The order of the low levels of BH₂⁵⁺ (isosceles triangle with apex angle 45°, R = 1 bohr)

Two electrons move in the continuum around fixed nuclei: H(1) and H(2) are each a distance R from B, at an angle of 45°, where R = 1. In atomic units Ĥ = h₁ + h₂ + 1/r₁₂, with h = −∇²/2 − 1/r_H(1) − 5/r_B − 1/r_H(2). Energies omit the nuclear repulsion, 1/0.765 + 2·5/1 ≈ 11.307. The point group is C2v, with H(1) at (0, 0.38, −0.66), B at (0, 0, 0.26) and H(2) at (0, −0.38, −0.66). Levels are numbered 1¹A₁, 2¹A₁, … in each sector. How much of their order can be proved?

Bounds are rounded outwards (lower ones down, upper ones up). Gaps come from the printed numbers.

The states of h below −2 are counted by the eigenvalues above 1 of its Birman–Schwinger kernel. Expanding that in 1518 Sturmians, with a bound on the rest, shows that eigenvalue number 15 is at most 0.912, so there are only 14: 7×a₁ + 3×b₂ + 3×b₁ + a₂. Gaussian orbitals |i⟩ approximate those, and 7×a₁ + 4×b₂ + 3×b₁ + a₂ more allow for correlation. Bounds on their residuals prove h ≥ Σ eᵢ|i⟩⟨i| − 2(1 − P), where P projects on all 29. These are the main ones used below, with their radius about the centre of charge, their mean inverse distance from each kind of centre (which shows where they sit) and their e:

orbital | √⟨r²⟩ | ⟨1/r_H(1)⟩ | ⟨1/r_B⟩ | e
1a₁ | 0.428 | 1.01 | 4.99 | −14.516
2a₁ | 0.877 | 1.69 | 1.36 | −6.087
1b₂ | 0.982 | 1.03 | 1.32 | −4.975
1b₁ | 0.995 | 0.89 | 1.34 | −4.810
3a₁ | 1.3 | 0.65 | 1.34 | −4.379
4a₁ | 1.5 | 0.95 | 0.89 | −2.978
2b₂ | 1.5 | 0.93 | 0.83 | −2.900

Without repulsion a configuration has its bare energy, the sum of its e. A state with an electron outside P is only known to lie above −14.516 − 2 = −16.516, a ceiling on every bound from these orbitals. Bazley's projection restores part of the repulsion: by Cauchy–Schwarz, 1/r₁₂ is at least the operator that is (Q r₁₂ Q)⁻¹ on a set Q of configurations and 0 elsewhere, so that replacement lowers every level. Here Q holds all 841 products, and the true Ĥ in the same space gives upper bounds (26 s). Each gap is relative to the level's distance below the one-electron ion at −14.514.

level | leading configuration (uncertified) | its bare energy | lower | upper | gap
1¹A₁ | (1a₁)² 98% | −14.516 − 14.516 = −29.032 | −26.271 | −26.059 | 1.8%
1³A₁ | 1a₁ 2a₁ 99% | −14.516 − 6.087 = −20.603 | −19.523 | −19.510 | 0.26%
2¹A₁ | 1a₁ 2a₁ 97% | −14.516 − 6.087 = −20.603 | −19.367 | −19.320 | 0.98%
1³B₂ | 1a₁ 1b₂ 98% | −14.516 − 4.975 = −19.491 | −18.371 | −18.357 | 0.36%
1¹B₂ | 1a₁ 1b₂ 96% | −14.516 − 4.975 = −19.491 | −18.265 | −18.232 | 0.89%
1³B₁ | 1a₁ 1b₁ 97% | −14.516 − 4.810 = −19.326 | −18.198 | −18.181 | 0.46%
1¹B₁ | 1a₁ 1b₁ 95% | −14.516 − 4.810 = −19.326 | −18.089 | −18.050 | 1.1%
2³A₁ | 1a₁ 3a₁ 97% | −14.516 − 4.379 = −18.895 | −17.889 | −17.877 | 0.36%
3¹A₁ | 1a₁ 3a₁ 95% | −14.516 − 4.379 = −18.895 | −17.757 | −17.719 | 1.2%
3³A₁ | 1a₁ 4a₁ 90% | −14.516 − 2.978 = −17.494 | −16.755 | −16.721 | 1.5%
4¹A₁ | 1a₁ 4a₁ 94% | −14.516 − 2.978 = −17.494 | −16.700 | −16.643 | 2.7%
2³B₂ | 1a₁ 2b₂ 98% | −14.516 − 2.900 = −17.416 | −16.672 | −16.631 | 1.9%
2¹B₂ | 1a₁ 2b₂ 96% | −14.516 − 2.900 = −17.416 | −16.653 | −16.605 | 2.3%

The same calculation puts every other level at −16.566 or above, so exactly 7·1 + 6·3 = 25 states lie lower, counting each level's spin and spatial degeneracy. The proved order is 1¹A₁ < 1³A₁ < 2¹A₁ < 1³B₂ < 1¹B₂ < 1³B₁ < 1¹B₁ < 2³A₁ < 3¹A₁ < 3³A₁ < {4¹A₁, 2³B₂, 2¹B₂}, with overlapping enclosures in braces.

Separate Temple–Lehmann bounds with correlated Gaussians narrow 1¹A₁ to [−26.0681896, −26.0681708], 1³A₁ to [−19.511938, −19.511784], 2¹A₁ to [−19.3261, −19.3240], 1³B₂ to [−18.358890, −18.358620] and 3¹A₁ to [−17.7268, −17.7228].

Where one configuration makes up at least half of both a triplet and a singlet of the same symmetry, the best of these enclosures test Hund's rule. The means are those of the pure configuration in each spin:

configuration | levels | ⟨r₁₂⟩ | ⟨1/r₁₂⟩ | singlet − triplet | lower level
1a₁ 2a₁ | 1³A₁, 2¹A₁ | 1.03, 0.982 | 1.13, 1.36 | [0.185684, 0.187938] | triplet
1a₁ 1b₂ | 1³B₂, 1¹B₂ | 1.01, 0.946 | 1.19, 1.38 | [0.093620, 0.126890] | triplet
1a₁ 1b₁ | 1³B₁, 1¹B₁ | 0.999, 0.938 | 1.20, 1.40 | [0.092, 0.148] | triplet
1a₁ 3a₁ | 2³A₁, 3¹A₁ | 1.12, 1.09 | 1.06, 1.29 | [0.1502, 0.1662] | triplet
1a₁ 4a₁ | 3³A₁, 4¹A₁ | 1.56, 1.54 | 0.810, 0.894 | [0.021, 0.112] | triplet
1a₁ 2b₂ | 2³B₂, 2¹B₂ | 1.50, 1.50 | 0.798, 0.835 | [−0.022, 0.067] | undecided